CH⁶⁺ at a bond length of 0.6, lowest π state: bounding the mean distance from the nucleus of charge 1 from both sides by a moment bootstrap

An electron moves around two fixed nuclei on the z axis: A, of charge 6, at z = −0.3, and B, of charge 1, at z = 0.3. Its distances are a from A and b from B. E is the lowest level with angular momentum 1 about the z axis. In atomic units, without the constant Coulomb energy between A and B,
  H = −∇²/2 + V, with V = −6/a − 1/b.
Take it as known from a trial state that E ≤ −5.67155. The trial state's other means are not bounds, however. The task is to bound the mean distance from the nucleus of charge 1 in the exact state, without a basis set.

The configurations are |a − b| ≤ 0.6 ≤ a + b. Let c = (a² + b² − 0.36)/(2ab), the cosine of the angle between the directions to A and B. The lowest state is unique and has no nodes beyond those that its symmetry forces, so it is χ times a function of a and b, where χ = x + iy. As ∇²χ = 0, ∇²(χf) = χΔf, where Δf = ∇²f + 2∇χ·∇f/χ. Then
  |∇a|² = 1, |∇b|² = 1, ∇a·∇b = c, Δa = 4/a, Δb = 4/b.
The quantity to bound is the mean of O = b. In the trial state, which comes from a large variational calculation, this mean is about 0.945 (computed).

Let ψ be the lowest state, ⟨X⟩ the mean of X with weight |ψ|², and g = ∇ ln(ψ/χ). For any function f, ⟨f(H − E)⟩ = 0, which after integrating by parts reads
  ⟨f|g|²/2 + f(V − E) − Δf/4⟩ = 0.
For any vector field Y, integrating by parts gives
  ⟨Y·g + div Y/2⟩ = 0,
where div includes the weight |χ|², so that div(h∇v) = ∇h·∇v + hΔv. Here Y and ∇f must stay bounded near the charges, have no jumps, and grow at most like a power, so that no boundary term is left. The bootstrap keeps a few of these identities, forgets that they come from a wave function, and allows any probability distribution of the configuration and of g that satisfies them. The bound is the most extreme mean of any allowed distribution. An identity that this distribution already satisfies can't improve it alone. One that it violates may not either, if other distributions tie with it. To prove a bound, add the identities with multipliers, so that f and Y become sums. Completing the square in g gives
  ⟨f(V − E) − Δf/4 + div Y/2 − |Y|²/(2f)⟩ ≤ 0, provided that f ≥ 0.
As f ≥ 0, this stays true with E raised to −5.67155. Call the function in these brackets U. Then if O + U ≥ C everywhere, ⟨O⟩ ≥ C, and if O − U ≤ C everywhere, ⟨O⟩ ≤ C. “Proved” means that this was verified rigorously for all configurations by Bernstein subdivision. Proved bounds are rounded outwards. Limits are for ε → 0⁺, and a vanishing probability can still add to a mean that is large there. The distributions are rounded, so they meet even the kept identities only to within about 3% of their terms.

Each round scans a list of 27 simple identities (26 for the upper bound) for single additions, taking each f with its matching Y. It also looks for groups, by adding all the identities up to some degree and, if they gain, dropping the least useful in turn. It sets aside additions that gain too little, are numerically doubtful, or would bring more than 6 new identities or 14 in all. Of the rest it keeps the one with the largest estimate of ln(old gap/new gap)/(n + 1), even if another has a better bound. Here n is the number of identities added, and the gap is to the trial state's mean of O. Any other additions shown are picked afterwards, and only if their bounds are worse and don't nearly tie. The tests on the distributions also come afterwards, and play no part in the choice.

First the lower bound. Start with (1), (2) and (3):
  (1) f = 1: ⟨|g|²⟩/2 − 6⟨1/a⟩ − ⟨1/b⟩ − E = 0.
  (2) Y = ∇a: ⟨∇a·g⟩ + 2⟨1/a⟩ = 0.
  (3) Y = ∇b: ⟨∇b·g⟩ + 2⟨1/b⟩ = 0.
With f = 0.1 and Y = 0.3∇a + 0.15∇b, ⟨O⟩ ≥ 0.44 is proved.
The allowed distribution with the smallest ⟨O⟩ is about this one (computed), which no wave function has:
  probability 1 at a = 1.05, b = 0.45 (on the axis, on the side of B), with g = −3∇a − 1.5∇b
  probability 1.3ε at a = ε, b = 0.6 + ε (at A), with g = −3∇a − 1.5∇b

Round 1. Some of the candidate identities, tested on this distribution with E = −5.67155:
  (4) f = ab: ⟨ab|g|²⟩/2 − ⟨a/b⟩ − ⟨b/a⟩ − ⟨a⟩ − 6⟨b⟩ − ⟨c⟩/2 − E⟨ab⟩ = 0.
    Here the left side is 4.78 − 2.33 − 1.21 − 1.05 − 2.70 − 0.50 + 2.68 ≈ −0.33.
  (5) Y = ab∇a: ⟨ab∇a·g⟩ + 5⟨b⟩/2 + ⟨ac⟩/2 = 0.
    Here the left side is −2.13 + 1.13 + 0.53 ≈ −0.47.
  (6) Y = ab∇b: ⟨ab∇b·g⟩ + 5⟨a⟩/2 + ⟨bc⟩/2 = 0.
    Here the left side is −2.13 + 2.63 + 0.23 ≈ 0.73.
  (7) f = a: ⟨a|g|²⟩/2 − ⟨1/a⟩ − 6 − ⟨a/b⟩ − E⟨a⟩ = 0.
    Here the left side is 10.6 − 2.3 − 6.0 − 2.3 + 6.0 ≈ 6.0.
  (8) Y = a∇a: ⟨a∇a·g⟩ + 5/2 = 0.
    Here the left side is −4.73 + 2.50 ≈ −2.23.
  (9) Y = a∇b: ⟨a∇b·g⟩ + 2⟨a/b⟩ + ⟨c⟩/2 = 0.
    Here the left side is −4.73 + 4.67 + 0.50 ≈ 0.44.
  (10) f = b: ⟨b|g|²⟩/2 − ⟨1/b⟩ − 1 − 6⟨b/a⟩ − E⟨b⟩ = 0.
    Here the left side is 4.56 − 2.22 − 1.00 − 7.25 + 2.55 ≈ −3.36.
  (11) Y = b∇a: ⟨b∇a·g⟩ + 2⟨b/a⟩ + ⟨c⟩/2 = 0.
    Here the left side is −2.03 + 2.42 + 0.50 ≈ 0.89.
  (12) Y = b∇b: ⟨b∇b·g⟩ + 5/2 = 0.
    Here the left side is −2.03 + 2.50 ≈ 0.47.
Adding identities to those kept so far would give (computed):
  (4), (5) and (6): ⟨O⟩ ≥ 0.60
  (7), (8) and (9): ⟨O⟩ ≥ 0.81
  (10), (11) and (12): ⟨O⟩ ≥ 0.59
  (8), (10) and (11): ⟨O⟩ ≥ 0.84
Keep (8), (10) and (11). Leaving one of them out would give, for example (computed):
  (8) and (10) alone: ⟨O⟩ ≥ 0.56
  (10) and (11) alone: ⟨O⟩ ≥ 0.59
With f = 0.469 + 0.111b and Y = (1.13 − 0.2a + 0.8b)∇a + 0.41∇b, ⟨O⟩ ≥ 0.835 is proved.
The allowed distribution with the smallest ⟨O⟩ is about this one (computed), which no wave function has:
  probability 0.58 at a = 0.49, b = 0.71 (on the side of A), with g = −2.92∇a − 0.75∇b
  probability 0.22 at a = 0.83, b = 1.43 (on the axis, on the side of A), with g = −3.36∇a − 0.65∇b
  probability 0.2 at a = 1.04, b = 0.44 (on the axis, on the side of B), with g = −2.46∇a − 0.792∇b
  probability 0.029ε at a = 1/ε, b = 1/ε + 0.6 (far away, on the axis, on the side of A), with g = −5.41∇a

Round 2. Some of the candidate identities, tested on this distribution with E = −5.67155:
  (7) as above.
    Here the left side is 4.63 − 1.64 − 6.00 − 1.00 + 3.99 ≈ −0.02.
  (9) as above.
    Here the left side is −2.24 + 2.00 + 0.37 ≈ 0.13.
  (12) as above.
    Here the left side is −2.68 + 2.50 ≈ −0.18.
  (13) f = a²: ⟨a²|g|²⟩/2 − 5/2 − ⟨a²/b⟩ − 6⟨a⟩ − E⟨a²⟩ = 0.
    Here the left side tends to +∞.
  (14) Y = a²∇a: ⟨a²∇a·g⟩ + 3⟨a⟩ = 0.
    Here the left side tends to −∞.
  (15) Y = a²∇b: ⟨a²∇b·g⟩ + 2⟨a²/b⟩ + ⟨ac⟩ = 0.
    Here the left side tends to −∞.
Adding identities to those kept so far would give (computed):
  (7) and (9): ⟨O⟩ ≥ 0.843
  (9): ⟨O⟩ ≥ 0.843
  (12): ⟨O⟩ ≥ 0.840
  (13), (14) and (15): ⟨O⟩ ≥ 0.879
Keep (13), (14) and (15). Leaving one of them out would give, for example (computed):
  (13) and (14) alone: ⟨O⟩ ≥ 0.840
  (13) and (15) alone: ⟨O⟩ ≥ 0.867
With f = 0.7198 − 0.222b + 0.04a² and Y = (2.15 + 0.23a − 0.65b − 0.3a²)∇a + (0.115 + 0.4a²)∇b, ⟨O⟩ ≥ 0.876 is proved.
The allowed distribution with the smallest ⟨O⟩ is about this one (computed), which no wave function has:
  probability 0.647 at a = 0.68, b = 0.6 (on the side of B), with g = −2.94∇a − 0.5∇b
  probability 0.15 at a = 0.7, b = 1.3 (on the axis, on the side of A), with g = −2.93∇a − 0.69∇b
  probability 0.15 at a = 0.59, b = 1.19 (on the axis, on the side of A), with g = −3∇a − 0.54∇b
  probability 0.029 at a = 1.3, b = 1.9 (on the axis, on the side of A), with g = −1.93∇a − 2.16∇b
  probability 0.024 at a = 2.3, b = 2.7 (on the side of A), with g = 2∇a − 6.72∇b
  probability 0.23ε at a = ε, b = 0.6 + ε (at A), with g = −3∇a − 0.2∇b

Round 3. Some of the candidate identities, tested on this distribution with E = −5.67155:
  (16) Y = b²∇b: ⟨b²∇b·g⟩ + 3⟨b⟩ = 0.
    Here the left side is −3.43 + 2.64 ≈ −0.79.
  (9) as above.
    Here the left side is −2.06 + 1.86 + 0.36 ≈ 0.16.
Adding identities to those kept so far would give (computed):
  (16): ⟨O⟩ ≥ 0.899
  (9): ⟨O⟩ ≥ 0.909
Keep (9). With f = 0.7426 − 0.187b + 0.016a² and Y = (2.23 + 0.07a − 0.54b − 0.22a²)∇a + (0.062 + 0.26a + 0.2a²)∇b, ⟨O⟩ ≥ 0.907 is proved.
The allowed distribution with the smallest ⟨O⟩ is about this one (computed), which no wave function has:
  probability 0.433 at a = 0.53, b = 0.55 (on the side of A), with g = −2.96∇a − 0.4∇b
  probability 0.2 at a = 1, b = 1.34 (on the side of A), with g = −2.67∇a − 1.03∇b
  probability 0.14 at a = 0.31, b = 0.91 (on the axis, on the side of A), with g = −3.03∇a − 0.28∇b
  probability 0.13 at a = 1, b = 1.6 (on the axis, on the side of A), with g = −2.65∇a − 1.14∇b
  probability 0.093 at a = 1.3, b = 0.7 (on the axis, on the side of B), with g = −2.46∇a − 1.16∇b
  probability 0.004 at a = 0.45, b = 0.15 (between A and B, on the side of B), with g = −2.98∇a − 0.31∇b

Round 4. Some of the candidate identities, tested on this distribution with E = −5.67155:
  (7) as above.
    Here the left side is 4.42 − 1.68 − 6.00 − 0.88 + 4.12 ≈ −0.02.
  (4) as above.
    Here the left side is 4.65 − 0.88 − 1.39 − 0.73 − 5.44 − 0.35 + 4.12 ≈ −0.02.
  (5) as above.
    Here the left side is −2.59 + 2.27 + 0.28 ≈ −0.04.
  (12) as above.
    Here the left side is −2.74 + 2.50 ≈ −0.24.
  (6) as above.
    Here the left side is −2.34 + 1.81 + 0.37 ≈ −0.16.
Adding identities to those kept so far would give (computed):
  (7): ⟨O⟩ ≥ 0.915
  (12): ⟨O⟩ ≥ 0.916
  (4), (5) and (6): ⟨O⟩ ≥ 0.927
Keep (4), (5) and (6). Leaving one of them out would give, for example (computed):
  (4) and (5) alone: ⟨O⟩ ≥ 0.910
  (4) and (6) alone: ⟨O⟩ ≥ 0.923
With f = 1.2468 − 0.455b − 0.117a² + 0.17ab and Y = (3.59 − 0.41a − b − 0.46a² + 0.7ab)∇a + (0.124 + 0.47a + 0.07a² − 0.24ab)∇b, ⟨O⟩ ≥ 0.9266 is proved.

Now the upper bound. Start with (1), (2) and (3).
No bound is found with these alone, so the search first adds (16), (17) and (18):
  (17) f = b²: ⟨b²|g|²⟩/2 − 5/2 − 6⟨b²/a⟩ − ⟨b⟩ − E⟨b²⟩ = 0.
  (18) Y = b²∇a: ⟨b²∇a·g⟩ + 2⟨b²/a⟩ + ⟨bc⟩ = 0.
With f = 0.1391 + 0.2891b² and Y = (0.43 + 0.85b²)∇a + (0.07 + 0.113b²)∇b, ⟨O⟩ ≤ 0.9657 is proved.
The allowed distribution with the largest ⟨O⟩ is about this one (computed), which no wave function has:
  probability 0.57 at a = 0.47, b = 0.72 (on the side of A), with g = −3.01∇a − 0.44∇b
  probability 0.39 at a = 0.97, b = 1.23 (on the side of A), with g = −2.98∇a − 0.42∇b
  probability 0.04 at a = 1.3, b = 1.9 (on the axis, on the side of A), with g = −2.96∇a − 0.4∇b
  probability 0.13ε at a = 0.6 + ε, b = ε (at B), with g = −3.09∇a − 0.5∇b

Round 1. Some of the candidate identities, tested on this distribution with E = −5.67155:
  (7) as above.
    Here the left side is 3.86 − 1.65 − 6.00 − 0.79 + 3.96 ≈ −0.62.
  (12) as above.
    Here the left side is −2.58 + 2.50 ≈ −0.08.
  (8) as above.
    Here the left side is −2.31 + 2.50 ≈ 0.19.
  (9) as above.
    Here the left side is −1.89 + 1.57 + 0.35 ≈ 0.03.
Adding identities to those kept so far would give (computed):
  (7) and (12): ⟨O⟩ ≤ 0.9557
  (7), (8) and (9): ⟨O⟩ ≤ 0.9563
  (9): ⟨O⟩ ≤ 0.9644
  (8): ⟨O⟩ ≤ 0.9618
Keep (7) and (12). Leaving one of them out would give, for example (computed):
  (7) alone: ⟨O⟩ ≤ 0.9610
  (12) alone: ⟨O⟩ ≤ 0.9634
With f = 0.1069 − 0.012a + 0.2516b² and Y = (0.343 + 0.69b²)∇a + (0.05 − 0.07b + 0.14b²)∇b, ⟨O⟩ ≤ 0.9563 is proved.
The allowed distribution with the largest ⟨O⟩ is left out, because once rounded it would make an addition that gains look useless.

Round 2. Some of the candidate identities:
  (19) Y = b³∇a: ⟨b³∇a·g⟩ + 2⟨b³/a⟩ + 3⟨b²c⟩/2 = 0.
  (20) Y = b³∇b: ⟨b³∇b·g⟩ + 7⟨b²⟩/2 = 0.
  (21) f = a²b: ⟨a²b|g|²⟩/2 − ⟨a²/b⟩ − 5⟨b⟩/2 − ⟨a²⟩ − 6⟨ab⟩ − ⟨ac⟩ − E⟨a²b⟩ = 0.
  (22) Y = a²b∇a: ⟨a²b∇a·g⟩ + 3⟨ab⟩ + ⟨a²c⟩/2 = 0.
Adding identities to those kept so far would give (computed):
  (10) and (11): ⟨O⟩ ≤ 0.9543
  (11): ⟨O⟩ ≤ 0.9554
  (13), (14), (19), (20), (21) and (22): ⟨O⟩ ≤ 0.9469
  (6): ⟨O⟩ ≤ 0.9548
  (8): ⟨O⟩ ≤ 0.9556
Keep (13), (14), (19), (20), (21) and (22). Leaving one of them out would give, for example (computed):
  (13), (14), (19), (20) and (21) alone: ⟨O⟩ ≤ 0.9488
  (13), (14), (19), (21) and (22) alone: ⟨O⟩ ≤ 0.9544
With f = 0.074773 + 0.0083a − 0.111a² + 0.25244b² + 0.0615a²b and Y = (0.274 − 0.33a² + 0.588b² + 0.2a²b + 0.078b³)∇a + (0.0316 − 0.135b + 0.305b² − 0.073b³)∇b, ⟨O⟩ ≤ 0.94698 is proved.

Together, 0.9266 ≤ ⟨O⟩ ≤ 0.94698.